A one-dimensional cluster A₂BC with contact forces

The real line holds two bosons A of mass 1, one particle B of mass 9 and a fixed centre C. H = Σpᵢ²/2mᵢ + Σgᵢⱼδ(xᵢ − xⱼ) over six pairs (ħ = 1), where g(AA) = −1, g(AB) = −1, g(AC) = −3 and g(BC) = −4. Is A₂BC stable, and where is the bottom E of its spectrum?

Decimal bounds, including those on the margin of stability, are rounded outwards (lower ones down, upper ones up). Percentages come from the printed bounds.

A pair of reduced mass μ has the cusp exp(−κ|x|), with κ = −μg: κ(AA) = 1 × 1/2 = 1/2, κ(AB) = 1 × 9/10 = 9/10, κ(AC) = 3 × 1 = 3 and κ(BC) = 4 × 9 = 36. So A₂ is bound at −½ × 1/2 × 1 = −1/4, AB is bound at −½ × 9/10 × 1 = −9/20, AC is bound at −½ × 3 × 3 = −9/2 and BC is bound at −½ × 36 × 4 = −72.

Share each particle's kinetic energy equally among its attractive pairs (three for A, three for B), which then have reduced masses μ(AA) = 3/2, μ(AB) = 27/10, μ(AC) = 3 and μ(BC) = 27. That gives E ≥ −Σμg²/2 = −4929/20 = −246.4500.

Barta: E is at least the least Hψ/ψ of any positive ψ. The product ψ of the six cusps cancels every δ, and decays in each gap at the rate a = Σκ of the pairs spanning it. With vᵢ = −∂ᵢ ln ψ/mᵢ, the six orderings up to reflection have
ordering | a | v | Hψ/ψ = −Σ½mv² | probability, rounded to sum to 1
AABC | 22/5, 39/5, 42 | −22/5, −17/5, −19/5, 0 | −242/25 − 289/50 − 3249/50 = −2011/25 | 0.2281
AACB | 22/5, 39/5, 189/5 | −22/5, −17/5, 0, 21/5 | −242/25 − 289/50 − 3969/50 = −2371/25 | 0.2535
ABAC | 22/5, 202/5, 42 | −22/5, −4, −8/5, 0 | −242/25 − 72 − 32/25 = −2074/25 | 0.0440
ABCA | 22/5, 202/5, 22/5 | −22/5, −4, 0, 22/5 | −242/25 − 72 − 242/25 = −2284/25 | 0.4204
ACAB | 22/5, 202/5, 189/5 | −22/5, 0, 13/5, 21/5 | −242/25 − 169/50 − 3969/50 = −2311/25 | 0.0489
BAAC | 189/5, 202/5, 42 | −21/5, −13/5, −8/5, 0 | −3969/50 − 169/50 − 32/25 = −2101/25 | 0.0051
The least value, in AACB, proves E ≥ −2371/25 = −94.8400. The probabilities go as 1/Πa, and averaging with their unrounded values gives E ≤ −89.3965.

The v need not be a gradient. Squaring ∂ᵢ + mᵢvᵢ proves E ≥ −max Σ½mv² whenever the separation speeds of two neighbours, before and after their exchange, add up to at least −2g: 2 for AA, 2 for AB, 6 for AC and 8 for BC. The centre C keeps v = 0. The optimum rounds to this, with v reversed and negated in mirror images.
ordering | v | Σ½mv²
AABC | −4.76, −3.76, −3.98, 0 | 89.6794
AACB | −4.56, −3.56, 0, 4.02 | 89.4554
ABAC | −4.6, −4.13, −1.91, 0 | 89.1601
ABCA | −4.29, −4, 0, 4.09 | 89.5661
ACAB | −4.2, 0, 2.44, 4.15 | 89.29805
BAAC | −4.33, −2.8, −1.8, 0 | 89.91005
In ABCA, for instance, AB has 0.29 + 1.71 = 2 with BACA, BC has 4 + 4 = 8 with ACBA and CA has 4.09 + 1.91 = 6 with ABAC. Hence E ≥ −89.91005.

For an upper bound, let the rate in a gap depend freely on the two groups that it separates: a = 4.3 for A–ABC, 37.3 for B–A₂C, 42.7 for C–A₂B, 7.9 for A₂–BC and 40.3 for AB–AC.
ordering | probability | v | Σ½mv² | contacts Σga
AABC | 0.2205 | −4.3, −3.6, −58/15, 0 | 83.01 | −4.3 − 7.9 − 170.8 = −183
AACB | 0.2525 | −4.3, −3.6, 0, 373/90 | 93.02 | −4.3 − 23.7 − 149.2 = −177.2
ABAC | 0.0432 | −4.3, −4, −2.4, 0 | 84.13 | −4.3 − 40.3 − 128.1 = −172.7
ABCA | 0.4293 | −4.3, −4, 0, 4.3 | 90.49 | −4.3 − 161.2 − 12.9 = −178.4
ACAB | 0.0495 | −4.3, 0, 3, 373/90 | 91.04 | −12.9 − 120.9 − 37.3 = −171.1
BAAC | 0.0050 | −373/90, −3, −2.4, 0 | 84.67 | −37.3 − 40.3 − 128.1 = −205.7
The unrounded entries give E ≤ −89.4391, and sums of 3, 8 and 24 such functions, with identical particles told apart and then symmetrized, give −89.4556, −89.4795 and −89.4871 (0.66 s).

Against E ≤ −89.4871, relative gaps are 175% for shared kinetic energy, 6.0% for Barta and 0.051% for the unrounded v, whose bound is −89.5326 (10 ms). Uncertified, the optimum's multipliers (and the trial state) give probability 0.446 (0.436) to ABCA, 0.251 (0.253) to AACB and 0.205 (0.213) to AABC, the trial state's three likeliest orderings, while ⟨δ⟩ is 2.32 (2.28) for AA, 3.85 (3.82) for AB, 4.08 (4.07) for AC and 36.15 (36.14) for BC.

The same bound on the fragments gives thresholds of at least −79.6962 for A + ABC, −289/4 for A₂ + BC, at least −10.6879 for B + A₂C, −99/20 for AB + AC and at least −1.5439 for C + A₂B. So A₂BC is stable, by at least 9.7909, or about 11% of |E|.